From DQG towards DQG+T1+T2, one inequality at a time: AlF₂⁻ with Al–F at 3.5 Å, (10e, 8o)

The model geometry is C2v, with these bond lengths in Å: each Al–F 1.73. Angle: F1–Al–F2 101°. From there Al–F1 and Al–F2 are set to 3.5 Å, the pieces moving rigidly. H is the Coulomb Hamiltonian of 10 electrons in the 8 natural orbitals of a ¹A₁ CASSCF/def2-SVP solution, with 11 inner orbitals (6 a₁, 1 b₁, 4 b₂) kept full. This finite model is defined by its integrals in double precision, and its lower bounds say nothing about the continuum.

Orbitals (C2v labels; main atomic weights; outer means beyond the valence shells):
1 (a₁): Al 3s
2 (b₁): nonbonding π; F 2p 99%
3 (a₂): nonbonding π; F 2p 100%
4 (b₂): σ(Al–F); F 2p 87%, Al 3p 9%
5 (a₁): σ(Al–F); F 2p 88%
6 (b₂), 7 (a₁): partly outer
8 (b₁): outer F p

The determinant Φ with occupations |22222000⟩ lies at −440.3870 hartree. E is H's lowest singlet eigenvalue, in millihartree (mEh) from there, and −E will be called the correlation energy. Starting from the DQG lower bound, how much does each short violated inequality of type T1 or T2 buy?

Energy bounds are rounded outwards (lower ones down, upper ones up). The gaps and percentages that follow come from the printed numbers.

⟨H⟩ is linear in the one- and two-electron density matrices (the moments), so its minimum under conditions that every state obeys is a lower bound, here certified in interval arithmetic. The minimizing moments are called the optimum. With annihilators a, occupations n = a†a and their total N, ⟨B†B⟩ ≥ 0 for any linear combination B of monomials aa (D), a†a† (Q) or a†a (G). For aaa (T1) or a†aa (T2), the three-electron terms cancel in ⟨B†B + BB†⟩ ≥ 0. The moments are spin-invariant, and obey the sum rules ⟨X(N − 10)⟩ = ⟨XS_z⟩ = 0 for X = 1 or a†a.

Full CI (318 ¹A₁ functions) gives a state Ψ with the leading weights |22222000⟩ 0.969, |22211110⟩ 0.011, |22202200⟩ 0.0028, |22220200⟩ 0.0027, |22220020⟩ 0.0027, |22202020⟩ 0.0025 and occupations 2.000, 1.995, 1.994, 1.974, 1.974, 0.027, 0.026, 0.010. Ψ proves E ≤ −67.7721 and is numerically exact, so a lower bound's gap to that is its own slack. DQG gives E ≥ −72.40, a gap of 6.8% of the correlation energy, and DQG+T1+T2 gives E ≥ −67.8193 (0.070%, in 1.7 s). Each step below finds a few monomials that expose a violation in the last optimum, imposes the condition on all their combinations (a small block of its matrix), and minimizes again. Progress is given as a share of the way from DQG to DQG+T1+T2. Moments are uncertified, and those of the DQG optimum include the occupations 2.000, 1.992, 1.992, 1.973, 1.973, 0.032, 0.029, 0.010.

Step 1. The optimum violates T2 on orbitals 6, 7 [partly outer] and 8 [outer F p]. For B = a†₈↓a₇↑a₆↑ (braces are anticommutators), {B†, B} = n₆↑n₇↑(1−n₈↓) + (1−n₆↑)(1−n₇↑)n₈↓ = n₈↓ + n₆↑n₇↑ − n₆↑n₈↓ − n₇↑n₈↓ has the mean 0.003 in Ψ, but −0.002 in that optimum. Then E ≥ −72.38, up by 0.02, and 0.4% of the way.

Step 2. The optimum violates T2 on orbitals 3 [nonbonding π], 5 [σ(Al–F)], 6, 7 [partly outer] and 8 [outer F p]. Take B₁ = a†₃↓a₇↑a₅↑ and B₂ = a†₈↓a₇↑a₆↑.
rounded mean of | Ψ | after step 1
{B₁†, B₁} = (1−n₃↓)n₅↑n₇↑ + n₃↓(1−n₅↑)(1−n₇↑) = n₃↓ − n₃↓n₅↑ − n₃↓n₇↑ + n₅↑n₇↑ | 0.0064 | 0.0065
{B₂†, B₂} = n₆↑n₇↑(1−n₈↓) + (1−n₆↑)(1−n₇↑)n₈↓ | 0.0028 | 0.0000
{B₁†, B₂} = [n₇↑ + (1−n₇↑)]a†₅↑a†₈↓a₆↑a₃↓ = a†₅↑a†₈↓a₆↑a₃↓ | −0.0026 | −0.0031
In the last column B₂ has a mean square of about zero, which by Cauchy–Schwarz leaves no room for such a cross term. For B = B₁ + 2B₂, ⟨B†B + BB†⟩ = 0.0065 + 4×0.0000 − 4×0.0031 = −0.0059, against 0.0072 in Ψ. Then E ≥ −72.37, up by 0.01, and 0.7% of the way.

Step 3. The optimum violates T2 on orbitals 4, 5 [σ(Al–F)] and 7 [partly outer]. Take B₁ = a†₅↓a₇↑a₄↑ and B₂ = a†₄↓a₇↑a₅↑.
rounded mean of | Ψ | after step 2
{B₁†, B₁} = n₄↑(1−n₅↓)n₇↑ + (1−n₄↑)n₅↓(1−n₇↑) = n₅↓ − n₄↑n₅↓ + n₄↑n₇↑ − n₅↓n₇↑ | 0.0065 | 0.0057
{B₂†, B₂} = (1−n₄↓)n₅↑n₇↑ + n₄↓(1−n₅↑)(1−n₇↑) | 0.0063 | 0.0030
{B₁†, B₂} = −[n₇↑ + (1−n₇↑)]a†₄↑a†₄↓a₅↓a₅↑ = −a†₄↑a†₄↓a₅↓a₅↑ | −0.0054 | −0.0057
In the last column the cross term's size exceeds the Cauchy–Schwarz limit √(0.0057×0.0030) = 0.0041. For B = B₁ + B₂, ⟨B†B + BB†⟩ = 0.0057 + 0.0030 − 2×0.0057 = −0.0027, against 0.0020 in Ψ. Then E ≥ −72.36, up by 0.01, and 0.9% of the way.

Step 4. The optimum violates T2 on orbitals 2, 3 [nonbonding π] and 8 [outer F p]. Take B₁ = a†₃↓a₈↑a₃↑ and B₂ = a†₂↓a₈↑a₂↑.
rounded mean of | Ψ | after step 3
{B₁†, B₁} = n₃↑(1−n₃↓)n₈↑ + (1−n₃↑)n₃↓(1−n₈↑) = n₃↓ − n₃↑n₃↓ + n₃↑n₈↑ − n₃↓n₈↑ | 0.0001 | −0.0001
{B₂†, B₂} = n₂↑(1−n₂↓)n₈↑ + (1−n₂↑)n₂↓(1−n₈↑) | 0.0001 | −0.0001
{B₁†, B₂} = [n₈↑ + (1−n₈↑)]a†₂↓a†₃↑a₃↓a₂↑ = a†₂↓a†₃↑a₃↓a₂↑ | −0.0001 | 0.0010
The last column's −0.0001 for B₁ is already impossible, and the cross term makes it worse. For B = B₁ − B₂, ⟨B†B + BB†⟩ = −0.0001 − 0.0001 − 2×0.0010 = −0.0022, against 0.0004 in Ψ. Then E ≥ −72.23, up by 0.13, and 3.7% of the way.

Step 5. The optimum violates T1 on orbitals 2, 3 [nonbonding π] and 8 [outer F p]. For B = a₈↑a₃↑a₂↑, {B†, B} = n₂↑n₃↑n₈↑ + (1−n₂↑)(1−n₃↑)(1−n₈↑) = 1 − n₂↑ − n₃↑ − n₈↑ + n₂↑n₃↑ + n₂↑n₈↑ + n₃↑n₈↑ has the mean 0.0001 in Ψ, but −0.0006 in that optimum. Then E ≥ −71.89, up by 0.34, and 11% of the way.

Step 6. The optimum violates T1 on orbitals 2 [nonbonding π], 5 [σ(Al–F)] and 8 [outer F p]. Take B₁ = a₈↓a₅↑a₂↑ and B₂ = a₈↑a₅↓a₂↑.
rounded mean of | Ψ | after step 5
{B₁†, B₁} = n₂↑n₅↑n₈↓ + (1−n₂↑)(1−n₅↑)(1−n₈↓) = 1 − n₂↑ − n₅↑ − n₈↓ + n₂↑n₅↑ + n₂↑n₈↓ + n₅↑n₈↓ | 0.0037 | 0.0004
{B₂†, B₂} = n₂↑n₅↓n₈↑ + (1−n₂↑)(1−n₅↓)(1−n₈↑) | 0.0021 | −0.0002
{B₁†, B₂} = [n₂↑ + (1−n₂↑)]a†₅↑a†₈↓a₈↑a₅↓ = a†₅↑a†₈↓a₈↑a₅↓ | 0.0003 | 0.0012
The last column's −0.0002 for B₂ is already impossible, and the cross term makes it worse. For B = B₁ − B₂, ⟨B†B + BB†⟩ = 0.0004 − 0.0002 − 2×0.0012 = −0.0022, against 0.0052 in Ψ. Then E ≥ −71.88, up by 0.01, and 11% of the way.

Step 7. The optimum violates T1 on orbitals 3 [nonbonding π], 4 [σ(Al–F)] and 8 [outer F p]. Take B₁ = a₈↓a₄↑a₃↑ and B₂ = a₈↑a₄↓a₃↑.
rounded mean of | Ψ | after step 6
{B₁†, B₁} = n₃↑n₄↑n₈↓ + (1−n₃↑)(1−n₄↑)(1−n₈↓) = 1 − n₃↑ − n₄↑ − n₈↓ + n₃↑n₄↑ + n₃↑n₈↓ + n₄↑n₈↓ | 0.0037 | 0.0006
{B₂†, B₂} = n₃↑n₄↓n₈↑ + (1−n₃↑)(1−n₄↓)(1−n₈↑) | 0.0019 | −0.0001
{B₁†, B₂} = [n₃↑ + (1−n₃↑)]a†₄↑a†₈↓a₈↑a₄↓ = a†₄↑a†₈↓a₈↑a₄↓ | 0.0003 | 0.0012
The last column's −0.0001 for B₂ is already impossible, and the cross term makes it worse. For B = B₁ − B₂, ⟨B†B + BB†⟩ = 0.0006 − 0.0001 − 2×0.0012 = −0.0019, against 0.0050 in Ψ. Then E ≥ −71.86, up by 0.02, and 12% of the way.

Step 8. The optimum violates T2 on orbitals 2, 3 [nonbonding π], 4 [σ(Al–F)], 6 [partly outer] and 8 [outer F p]. Take B₁ = a†₄↓a₃↑a₂↑ and B₂ = a†₆↓a₈↑a₃↑.
rounded mean of | Ψ | after step 7
{B₁†, B₁} = n₂↑n₃↑(1−n₄↓) + (1−n₂↑)(1−n₃↑)n₄↓ = n₄↓ + n₂↑n₃↑ − n₂↑n₄↓ − n₃↑n₄↓ | 0.0116 | 0.0127
{B₂†, B₂} = n₃↑(1−n₆↓)n₈↑ + (1−n₃↑)n₆↓(1−n₈↑) | 0.0019 | −0.0001
{B₁†, B₂} = −[n₃↑ + (1−n₃↑)]a†₂↑a†₆↓a₈↑a₄↓ = −a†₂↑a†₆↓a₈↑a₄↓ | 0.0025 | 0.0030
The last column's −0.0001 for B₂ is already impossible, and the cross term makes it worse. For B = B₁ − 3B₂, ⟨B†B + BB†⟩ = 0.0127 − 9×0.0001 − 6×0.0030 = −0.0062, against 0.0137 in Ψ. Then E ≥ −71.83, up by 0.03, and 12% of the way.

Some later steps, taken in the same way:
step | type | the block's lowest eigenvalue | E ≥ | of the way | gap over −E
10 | T2 | −0.0012 | −71.75 | 14% | 5.9%
15 | T1 | −0.00052 | −71.07 | 29% | 4.9%
20 | T1 | −0.00098 | −70.83 | 34% | 4.5%
30 | T1 | −0.00058 | −70.66 | 38% | 4.3%
40 | T2 | −0.00053 | −70.43 | 43% | 3.9%

At step 10, withdrawing the block of step 1, 2, 3, 4, 5, 6, 7 or 8 would cost under 0.01, 0.01, under 0.01, 0.23, 0.25, under 0.01, under 0.01 or 0.07 mEh. After step 40, the whole matrices still have an eigenvalue of −0.0013 in T1 and −0.0030 in T2.